Four bosons in a tilted box, in one dimension

Four bosons (ħ = m = 1) move in the continuum between hard walls at x = ±3, in the potential v(x) = 0.2x. They have the Rydberg-dressed repulsion w(r) = 1/[1 + r⁶]. E is the lowest level, and E′ the second level.

Bounds, including those on one-particle levels, are rounded outwards (lower ones down, upper ones up). Gaps come from the printed numbers.

The lowest one-particle levels are:
orbital | free wavenumber | energy to first order in v | certified at least
1 | (1/6)π | 0.137 + 0 | 0.036
2 | (1/3)π | 0.548 + 0 | 0.570
3 | (1/2)π | 1.234 + 0 | 1.253
Dropping w gives E ≥ 4 × 0.036 = 0.144.

A preliminary trial state gives E ≤ 2.52. Bazley's inequality w ≥ P[P(w + c)⁻¹P]⁻¹P − c holds for any projection P and shift c > 0. If P keeps the orbital products with energy under the cutoff 2.52 + 6c, all others stay at or above 2.52, and a finite matrix gives the bound. Projected singly, the pairs in the orbitals (1,1,1,1), even or odd under exchange, would trade means for harmonic means:
pair | number | ⟨w⟩ | 1/⟨1/(w + 0.3)⟩ − 0.3
(1,1) even | 6 | 0.570 | 0.326
First order is about 0.144 + 6 × 0.570 ≈ 3.564. The cutoff 4.32 keeps 21 states and gives 2.361. The best trial state's main configurations in the first eight orbitals have these uncertified weights.
orbitals | energy | in that matrix's lowest state | in the best trial state
(1,1,1,1) | 4 × 0.036 = 0.144 | 0.4084 | 0.3906
(1,1,1,2) | 3 × 0.036 + 0.570 = 0.678 | 0.3174 | 0.3112
(1,1,1,3) | 3 × 0.036 + 1.253 = 1.361 | 0.1802 | 0.1927
(1,2,2,2) | 0.036 + 3 × 0.570 = 1.746 | 0.0479 | 0.0461
(1,1,2,3) | 2 × 0.036 + 0.570 + 1.253 = 1.895 | 0.0234 | 0.0224
(1,1,2,2) | 2 × 0.036 + 2 × 0.570 = 1.212 | 0.0088 | 0.0148
(1,3,3,3) | 0.036 + 3 × 1.253 = 3.795 | 0.0038 | 0.0042
all others | – | 0.0101 | 0.0180

Rayleigh–Ritz gives upper bounds, and gaps are relative to w's effect, 2.37.
c | cutoff | states | lower | upper | gap | time
0.3 | 4.32 | 21 | 2.36 | 2.55 | 8.0% | 30 ms
1 | 8.52 | 75 | 2.504 | 2.520 | 0.68% | 30 ms
2 | 14.52 | 198 | 2.5117 | 2.5189 | 0.30% | 50 ms
5 | 32.52 | 904 | 2.51774 | 2.51802 | 0.012% | 0.32 s
So 2.51774 ≤ E ≤ 2.51802. The trial state has ⟨Σw⟩ ≈ 1.76 and largest natural occupations 3.551, 0.370, 0.068, 0.010.

The same method encloses the other states.
state | bound without w | main orbitals and weight | lower | upper | minus E
second level | 0.678 | (1,1,2,2), 39% | 3.22074 | 3.22102 | [0.70272, 0.70328]
third level | 1.212 | (1,1,1,1), 21% | 3.74582 | 3.74610 | [1.22780, 1.22836]

Other repulsions give:
w | E | E′ − E
0.1/[1 + r⁶] | [0.47246, 0.47253] | [0.52567, 0.52581]
0.25/[1 + r⁶] | [0.91251, 0.91282] | [0.53424, 0.53490]
0.5/[1 + r⁶] | [1.53123, 1.53221] | [0.58499, 0.58707]
1.5/[1 + r⁶] | [3.3301, 3.3352] | [0.7962, 0.8063]